Which solvable potential comes closest to a sum of inverse powers in five dimensions?

In the continuum in five dimensions, H = −∇² + V(r) (ħ = 1, mass ½), with V(r) = −4/r + 0.5/r^(3/2). With n radial nodes, bound the levels (n = 0, ℓ = 0), (n = 0, ℓ = 1), (n = 1, ℓ = 0) and (n = 1, ℓ = 1) by pointwise comparison with solvable potentials. Errors, in brackets, are relative to the binding energy.

Bounds are rounded outwards (lower ones down, upper ones up). Errors and the gap come from the printed numbers.

Let U be V plus the centrifugal term. If U − W ≥ c everywhere, min–max puts each level above c plus W's level, and U − W ≤ c puts it below. Each c is proved in interval arithmetic, for rounded parameters. Only some of the forms tried are listed. On each side the last is the best, leaving aside any that barely improves on a simpler one. Errors are measured from the middle of the node count's interval.

For n = 0, ℓ = 0, U = −4/r + 0.5/r^(3/2) + 2/r², and a validated node count gives −0.82455 < E < −0.82454.
- The Coulomb form, W = s(s − 1)/r² − b/r, has the level −b²/(2n + 2s)². With s = 2 and b = 3.5: W = 2/r² − 3.5/r and U − W ≥ −0.0741, tightest at r ≈ 2.3. Adding −(3.5/4)² ≈ −0.7656 gives E ≥ −0.840 (1.9%).
- From below, the search found no gain from moving s away from 2 in the Coulomb form.
- Kratzer, with s = 2.11 and b = 3.82: W = 2.3421/r² − 3.82/r and U − W ≤ 0.00147, tightest at r ≈ 1.8. Adding −(3.82/4.22)² ≈ −0.81941 gives E ≤ −0.8179 (0.81%).
- The trigonometric Rosen–Morse form, W = s(s − 1)α²/sin²(αr) − bα cot(αr), has the level −b²/(2n + 2s)² + α²(n + s)² inside a wall at π/α. With α = 0.062, s = 2.07 and b = 3.66: W = 0.0085140756/sin²(0.062r) − 0.22692 cot(0.062r) and U − W ≤ −0.05761, tightest at r ≈ 3.8. Adding 0.12834² − (3.66/4.14)² ≈ −0.765087 gives E ≤ −0.8226 (0.24%).
The gap is 2.1%. This is how far the two best curves lie from U:
r | 0.9 | 1.6 | 2.7 | 4.2 | 6
probability inside r | 2% | 15% | 50% | 86% | 98%
Coulomb, below | 0.1042 | 0.0087 | 0.0016 | 0.0131 | 0.0248
trigonometric Rosen–Morse, above | 0.0069 | 0.0021 | 0.0006 | 0.0001 | 0.0023

For n = 0, ℓ = 1, U = −4/r + 0.5/r^(3/2) + 6/r², and a validated node count gives −0.392303 < E < −0.392302.
- Coulomb, with s = 3 and b = 3.66: W = 6/r² − 3.66/r and U − W ≥ −0.0233, tightest at r ≈ 4.9. Adding −(3.66/6)² ≈ −0.37210 gives E ≥ −0.3954 (0.79%).
- Kratzer, with s = 3.1 and b = 3.88: W = 6.51/r² − 3.88/r and U − W ≤ 0.00063, tightest at r ≈ 4.0. Adding −(3.88/6.2)² ≈ −0.39163 gives E ≤ −0.3910 (0.33%).
- Trigonometric Rosen–Morse, with α = 0.018, s = 3.07 and b = 3.8: W = 0.0020589876/sin²(0.018r) − 0.0684 cot(0.018r) and U − W ≤ −0.011793, tightest at r ≈ 3.0. Adding 0.05526² − (3.8/6.14)² ≈ −0.379974 gives E ≤ −0.39176 (0.14%).

For n = 1, ℓ = 0, U = −4/r + 0.5/r^(3/2) + 2/r², and a validated node count gives −0.38335 < E < −0.38334.
- Coulomb, with s = 2 and b = 3.66: W = 2/r² − 3.66/r and U − W ≥ −0.0233, tightest at r ≈ 4.9. Adding −(3.66/6)² ≈ −0.3721 gives E ≥ −0.396 (3.3%).
- Kratzer, with s = 2.14 and b = 3.86: W = 2.4396/r² − 3.86/r and U − W ≤ 0.00072, tightest at r ≈ 3.0 and ∞. Adding −(3.86/6.28)² ≈ −0.37779 gives E ≤ −0.3770 (1.7%).
- Trigonometric Rosen–Morse, with α = 0.031, s = 2.09 and b = 3.74: W = 0.0021892541/sin²(0.031r) − 0.11594 cot(0.031r) and U − W ≤ −0.02495, tightest at r ≈ 6.6. Adding 0.09579² − (3.74/6.18)² ≈ −0.35706 gives E ≤ −0.3820 (0.35%).

For n = 1, ℓ = 1, U = −4/r + 0.5/r^(3/2) + 6/r², and a validated node count gives −0.225393 < E < −0.225392.
- Coulomb, with s = 3 and b = 3.74: W = 6/r² − 3.74/r and U − W ≥ −0.01042, tightest at r ≈ 8.3. Adding −(3.74/8)² ≈ −0.21856 gives E ≥ −0.2290 (1.6%).
- Kratzer, with s = 3.12 and b = 3.9: W = 6.6144/r² − 3.9/r and U − W ≤ 0.0003, tightest at r ≈ 5.8. Adding −(3.9/8.24)² ≈ −0.22401 gives E ≤ −0.2237 (0.75%).
- Trigonometric Rosen–Morse, with α = 0.015, s = 3.07 and b = 3.8: W = 0.0014298525/sin²(0.015r) − 0.057 cot(0.015r) and U − W ≤ −0.011008, tightest at r ≈ 12. Adding 0.06105² − (3.8/8.14)² ≈ −0.214204 gives E ≤ −0.22521 (0.081%).

By these comparisons, the step from (n = 0, ℓ = 1) up to (n = 1, ℓ = 0) is between −0.005 and 0.014, which leaves their order open.